Lower bounds from spin-reflection positivity for a C₁₁H₁₁ non-Kekulé triradical with one hexagon in the Pariser–Parr–Pople model

The molecule is C₁₁H₁₁, with the SMILES [CH2]C(=C)c1cc([CH2])cc([CH2])c1. Its 11 carbons, numbered in that order, have one π orbital each, and the 11 bonds are 1–2–3, 4–5–6–7, 8–9–10, 2–4, 4–11, 6–8 and 9–11. The Hamiltonian is H = −t Σ hᵢⱼ + U Σ nᵢ↑nᵢ↓ + Σ Vᵢⱼ(nᵢ − 1)(nⱼ − 1), where hᵢⱼ = Σσ (c†ᵢσ cⱼσ + h.c.) hops along a bond. Here t = 2.4 eV and U = 8 eV. The geometry is idealized as flat, with bonds of 1.4 Å, regular rings, radial bonds from the rings and 120° angles in the chains; 1–2–4–5 is trans. The last sum has each pair of atoms once. At r Å apart, Vᵢⱼ is the screened form U/(2√(1 + 0.6117r²)) rounded to 0.01 eV, which at the shortest distances gives 2.70 eV at 1.40 Å, 1.87 eV at 2.42 Å and 1.66 eV at 2.80 Å.

E(M) is the lowest energy of this finite lattice model with 11 π electrons and Sᶻ = M, that is, with total spin at least M. We certify these energies and the spin gap.

Bounds are rounded outwards (lower ones down, upper ones up), unless marked ≈. Differences and percentages come from the printed numbers, and errors marked < are rounded up.

Atoms 2, 5, 7, 8, 10 and 11 form one sublattice, against five in the other, and we start from half the difference, M = 1/2. Exchange particles and holes for the down spins, with a sign on one sublattice. A state becomes a 462×462 matrix W, indexed by the occupations a of six up electrons and b of six down holes. H acts as L(W) = TW + WT + D∘W, where T is the spinless hopping, ∘ multiplies entries, and D(a, b) = ½Σᵢⱼ Vᵢⱼ(aᵢ − bᵢ)(aⱼ − bⱼ) with Vᵢᵢ = 8 eV. Moving one electron from atom 1 to 2 costs D = 8 − 2.7 = 5.3 eV. The matrix V has no eigenvalue below 4.59 eV, so the cross term −a·Vb is minus a Gram matrix.

Replacing a Hermitian W by |W| can't raise that term and changes no other, so some lowest state has W₀ ⪰ 0 (Lieb). If W ≻ 0 and L(W) ⪰ eW, then E(1/2) tr(W₀W) = tr(W₀L(W)) ≥ e tr(W₀W). This matrix form of Barta's bound needs only 462×462 factorizations for 213,444 amplitudes. The Hückel levels are ±5.492, ±4.157, ±3.394, ±2.098 and 0 (three times) eV. W = 1 has L(W) = 2T, so the lowest six give e ≈ 2×(−15.141) = −30.282 eV. The best determinant found gives −18.21039 eV and a converged Lanczos vector −19.53850 eV. Errors below are measured from the latter, as shares of the correlation energy between the two, 1.32811 eV.

The matrix exp(−βT) is a projected spin-density-wave state, and multiplying its entries by exp(−gD), a Jastrow factor, keeps it positive (β and g are in 1/eV). With tr W² = 1 and δ = 10⁻⁷ added to the diagonal, the largest e and the Rayleigh quotient bracket E(1/2) (a dash is below −100):

β | g = 0 | g = 0.02 | g = 0.05 | g = 0.07 | g = 0.1
0.2 | [−21.8, −16.4] | [−22.1, −15.9] | [−22.8, −14.7] | [−23.3, −13.9] | [−23.9, −12.6]
0.4 | [–, −18.5] | [−55, −18.78] | [−21.1, −18.73] | [−20.9, −18.4] | [−21.5, −17.5]
0.5 | [–, −18.3] | [−83, −18.87] | [−24.4, −19.15] | [−20.6, −19.04] | [−21.0, −18.4]
1 | [–, −17.4] | [–, −18.2] | [−50, −19.08] | [−37, −19.31] | [−32, −19.23]
2 | [–, −17.0] | [–, −17.9] | [−88, −18.83] | [−94, −19.13] | [–, −19.15]
5 | [–, −17.0] | [–, −17.9] | [–, −18.79] | [–, −19.10] | [–, −19.13]

The best lower bound here, at β = 0.5 and g = 0.07, errs by 80%, and the best upper bound, at β = 1 and g = 0.07, by 17%. The latter state's own lower bound is worse than that of W = 1. Lanczos vectors grown from W = 1 needn't be positive, so δ is tuned for their lower bounds.

steps | least eigenvalue of W | δ | E(1/2) ≥ | error | E(1/2) ≤ | error
4 | −0.02 | 0.1 | −23.86 | 325% | −16.656 | 217%
8 | −0.007 | 0.03 | −21.34 | 136% | −19.344 | 15%
12 | −0.001 | 0.01 | −22.16 | 197% | −19.521 | 1.3%
16 | −3×10⁻⁴ | 0.003 | −20.86 | 100% | −19.5303 | 0.62%
24 | −2×10⁻⁴ | 0.001 | −20.26 | 54% | −19.5326 | 0.44%
32 | −3×10⁻⁴ | 0.001 | −21.16 | 122% | −19.53753 | 0.073%
48 | 6×10⁻⁶ | 10⁻⁵ | −19.552 | 1.0% | −19.53850 | <0.0008%

After 100 Lanczos steps, W's eigenvalues begin 0.745, 0.371, 0.352, 0.161 and 0.136. With δ = 10⁻⁹ it proves −19.53851 ≤ E(1/2) ≤ −19.53850 eV, in 2.4 s. Other sectors go the same way.

M | size of W | free electrons | E(M) ≥ | E(M) ≤ | E(M) − E(M − 1)
1/2 | 462 | −30.282 | −19.5386 | −19.5385 | –
3/2 | 330 | −30.282 | −19.4680 | −19.4679 | [0.0705, 0.0707]
5/2 | 165 | −26.086 | −16.8484 | −16.8483 | [2.6195, 2.6197]
7/2 | 55 | −19.298 | −12.2127 | −12.2126 | [4.6356, 4.6358]
9/2 | 11 | −10.984 | −6.7179 | −6.7178 | [5.4947, 5.4949]
11/2 | 1 | 0.000 | 0.0000 | 0.0000 | [6.7178, 6.7179]

So the ground state is a doublet, and the lowest state of higher spin is 0.0705 to 0.0707 eV above it, against 0.000 eV for free electrons.